The one-dimensional soft-Coulomb model of H₅⁺

Four electrons on a continuous line repel by w(r) = 1/√(r² + 2.25), in atomic units. Fixed nuclei of charges 1, 1, 1, 1 and 1 at x = −7, −3, 0, 3 and 7 attract each with v(x) = −1/√((x + 7)² + 2.25) − 1/√((x + 3)² + 2.25) − 1/√(x² + 2.25) − 1/√((x − 3)² + 2.25) − 1/√((x − 7)² + 2.25). E is the lowest singlet, and E′ the second singlet. Nuclear repulsion is not included.

Bounds, including those on v, orbital energies and Onsager's cost, are rounded outwards (lower ones down, upper ones up). Gaps and the percentage recovered come from the printed numbers.

Cutting the line at ±17 with Neumann conditions can only lower E, and v ≥ −0.320 outside. With one, two, three or four electrons out there, their repulsion dropped and the rest bounded as below, the energy is at least −3.328 − 0.320 = −3.648, −2.525 − 2 × 0.320 = −3.165, −1.434 − 3 × 0.320 = −2.394 or −4 × 0.320 = −1.280. So a lower bound for |x| < 17 holds on the whole line, up to −3.648.

At the nuclei, v(0) = −1/√51.25 − 1/√11.25 − 2/3 − 1/√11.25 − 1/√51.25 = −1.542, v(3) = −1/√102.25 − 1/√38.25 − 1/√11.25 − 2/3 − 1/√18.25 = −1.459 and v(7) = −1/√198.25 − 1/√102.25 − 1/√51.25 − 1/√18.25 − 2/3 = −1.210. Inside the cuts, orbitals 1 to 5 have energies of at least −1.434, −1.293, −1.160, −1.053, −0.960. Dropping w gives E ≥ −2 × 1.434 − 2 × 1.293 = −5.454.

Onsager: w is positive definite, so the four electrons with countercharges 0.7, 0.8, 0.7, 0.8 and 0.7 at −7, −3, 0, 3 and 7 have energy ≥ 0, self-terms included. In place of their repulsion, v becomes −0.3/√((x + 7)² + 2.25) − 0.2/√((x + 3)² + 2.25) − 0.3/√(x² + 2.25) − 0.2/√((x − 3)² + 2.25) − 0.3/√((x − 7)² + 2.25), at a cost of ½(4 + 0.7² + 0.8² + 0.7² + 0.8² + 0.7²)w(0) + 1.12w(3) + 1.12w(4) + 0.64w(6) + 0.98w(7) + 1.12w(10) + 0.49w(14) ≤ 3.233. The new levels inside the cuts give E ≥ −2 × 0.346 − 2 × 0.282 − 3.233 = −4.489, recovering 63% of w's effect (about 1.54).

A preliminary trial state gives E ≤ −3.9. Bazley's inequality w ≥ P[P(w + c)⁻¹P]⁻¹P − c holds for any projection P and shift c > 0. If P keeps the orbital products with energy under the cutoff −3.9 + 6c, all others stay at or above −3.9, and a finite matrix gives the bound. Projected singly, the pairs in the orbitals (1,1,2,2), even or odd under exchange, would trade means for harmonic means:
pair | number | ⟨w⟩ | 1/⟨1/(w + 0.05)⟩ − 0.05
(1,1) even | 1 | 0.431 | 0.372
(1,2) odd | 3 | 0.340 − 0.088 ≈ 0.252 | 0.224
(1,2) even | 1 | 0.340 + 0.088 ≈ 0.428 | 0.367
(2,2) even | 1 | 0.335 | 0.249
First order is about −5.454 + 0.431 + 3 × 0.252 + 0.428 + 0.335 ≈ −3.504. The cutoff −3.6 keeps 557 singlets and gives −3.911. The best trial state's main configurations in the first eight orbitals have these uncertified weights.
orbitals | energy | in that matrix's lowest state | in the best trial state
(1,1,2,4) | −2 × 1.434 − 1.293 − 1.053 = −5.214 | 0.2849 | 0.2837
(1,1,2,2) | −2 × 1.434 − 2 × 1.293 = −5.454 | 0.1234 | 0.1225
(1,1,4,4) | −2 × 1.434 − 2 × 1.053 = −4.974 | 0.1036 | 0.1035
(1,1,3,5) | −2 × 1.434 − 1.160 − 0.960 = −4.988 | 0.0918 | 0.0915
(1,1,3,3) | −2 × 1.434 − 2 × 1.160 = −5.188 | 0.0870 | 0.0863
(1,2,2,3) | −1.434 − 2 × 1.293 − 1.160 = −5.180 | 0.0706 | 0.0708
(1,2,3,4) | −1.434 − 1.293 − 1.160 − 1.053 = −4.940 | 0.0536 | 0.0542
all others | – | 0.1851 | 0.1875

Rayleigh–Ritz with walls at ±17 gives upper bounds, and gaps are relative to w's effect, 1.54.
c | cutoff | Neumann states | lower | upper | gap | time
0.05 | −3.6 | 557 | −3.91083 | −3.91003 | 0.052% | 0.22 s
0.15 | −3 | 1546 | −3.91042 | −3.91015 | 0.018% | 1.4 s
So −3.91042 ≤ E ≤ −3.91015. The trial state has ⟨Σw⟩ ≈ 1.18 and largest natural occupations 1.849, 1.466, 0.520, 0.138, with 0.77, 0.80, 0.86, 0.80 and 0.77 electrons nearest to x = −7, −3, 0, 3 and 7.

The same method encloses the other state.
state | bound without w (inside the cuts) | main orbitals and weight | lower | upper | minus E
second singlet | −5.321 | (1,2,3,4), 19% | −3.85184 | −3.85113 | [0.05831, 0.05929]

Moving the five nuclei gives:
spacings | nuclear repulsion | that plus E | E′ − E
3, 2, 2, 3 | 2.3918 | [−2.16563, −2.16464] | [0.14030, 0.14430]
3.5, 2.5, 2.5, 3.5 | 2.0406 | [−2.1613, −2.1600] | [0.0911, 0.0945]
4, 3, 3, 4 | 1.774321 | [−2.13610, −2.13582] | [0.05831, 0.05929]
4.5, 3.5, 3.5, 4.5 | 1.5669 | [−2.10459, −2.10383] | [0.03457, 0.03694]
5.5, 4.5, 4.5, 5.5 | 1.2669 | [−2.04060, −2.04022] | [0.01114, 0.01223]
The total rises at each step outwards.